Counting the levels of ClH¹⁷⁺ under −128/9 at R = 1.5

An electron in ℝ³ has H = −½Δ − 17/r_A − 1/r_B in atomic units, with A and B fixed 1.5 apart. How many states, not counting spin, lie below E = −128/9?

Intervals for energies are rounded outwards (lower ends down, upper ends up). The percentage comes from the printed numbers.

The united atom, of charge 18, has n < 27/8 there, or 1 + 4 + 9 = 14 states. The classical phase space holds 11.6. None of this is a proof.

With ξ = (r_A+r_B)/1.5, η = (r_B−r_A)/1.5 and axial angular momentum ±m, 2r_Ar_B(H + 128/9) splits into
X = −∂(ξ²−1)∂ + m²/(ξ²−1) + 16(ξ²−1) − 27ξ and Y = −∂(1−η²)∂ + m²/(1−η²) + 16(1−η²) − 24η.
Its positive prefactor keeps the number of negative directions, so each pair of eigenvalues with αᵢ + βⱼ < 0 is one level under −128/9, whose united-atom name has l = j+m and n = i+l+1. On Laguerre and Legendre series X and Y are diagonal plus squares. Dropping all squares gives αᵢ ≥ 8(2i+m+1) − m²/4 − 35.015625 and βⱼ ≥ l(l+1) − 24. Keeping the squares among the first N and L coefficients raises these floors, and setting the other coefficients to zero gives ceilings. That brackets the number of levels at each m:
N | L | m=0 | m=1 | m=2 | m≥3 | states | time
0 | 0 | 0–19 | 0–12 | 0–7 | 0–4 | 0–65 | 1 ms
2 | 3 | 3–14 | 2–7 | 1–2 | 0–1 | 9–34 | 5 ms
3 | 5 | 5–9 | 3 | 1 | 0 | 13–17 | 6 ms
4 | 7 | 6 | 3 | 1 | 0 | 14 | 7 ms

Here are the eigenvalues, each certified to a unit in its last place, and the last β with which each α has a negative sum. All of them grow with m, so the first empty m ends the list.
m = 0: α = −21.8, −8.1, 9.5, 30.2, …; β = −14.2, 3.9, 18.3, 25.9, …. −21.8 pairs up to 18.3 (1sσ to 3dσ); −8.1 pairs up to 3.9 (2sσ, 3pσ); 9.5 pairs up to −14.2 (3sσ).
m = 1: α = −16.2, −0.2, 19.0, …; β = −4.2, 12.2, 24.3, …. −16.2 pairs up to 12.2 (2pπ, 3dπ); −0.2 pairs up to −4.2 (3pπ).
m = 2: α = −10.3, 7.6, …; β = 6.0, 20.9, …. −10.3 pairs up to 6.0 (3dδ).
m = 3: α = −4.2, …; β = 16.6, …. No sum is negative.
That makes exactly 6 + 2×(3 + 1) = 14 states.

The last level in is 3sσ, in [−16.6, −16.5], and the first out is 4fσ, in [−10.7, −10.6]. Phase space was 17% too low.

At R = 0.75, X's last terms become 4(ξ²−1) − 13.5ξ, and Y's 4(1−η²) − 12η.
m = 0: α = −12.9, −6.4, 3.3, 15.6, …; β = −6.4, 3.8, 10.6, 15.5, …. −12.9 pairs up to 10.6 (1sσ to 3dσ); −6.4 pairs up to 3.8 (2sσ, 3pσ); 3.3 pairs up to −6.4 (3sσ).
m = 1: α = −11.1, −2.4, 8.7, …; β = −0.5, 8.5, 15.3, …. −11.1 pairs up to 8.5 (2pπ, 3dπ); −2.4 pairs up to −0.5 (3pπ).
m = 2: α = −8.9, 1.4, …; β = 6.0, 14.5, …. −8.9 pairs up to 6.0 (3dδ).
m = 3: α = −6.5, …; β = 13.4, …. No sum is negative.
That makes exactly 6 + 2×(3 + 1) = 14 states.

At R = 3, X's last terms become 64(ξ²−1) − 54ξ, and Y's 64(1−η²) − 48η.
m = 0: α = −40.6, −11.2, 22.3, 59.3, …; β = −30.1, 4.0, 34.1, 59.0, …. −40.6 pairs up to 34.1 (1sσ to 3dσ); −11.2 pairs up to 4.0 (2sσ, 3pσ); 22.3 pairs up to −30.1 (3sσ).
m = 1: α = −27.0, 4.6, 39.9, …; β = −12.1, 20.1, 48.0, …. −27.0 pairs up to 20.1 (2pπ, 3dπ); 4.6 pairs up to −12.1 (3pπ).
m = 2: α = −13.2, 20.4, …; β = 6.0, 36.3, …. −13.2 pairs up to 6.0 (3dδ).
m = 3: α = 0.7, …; β = 24.3, …. No sum is negative.
That makes exactly 6 + 2×(3 + 1) = 14 states.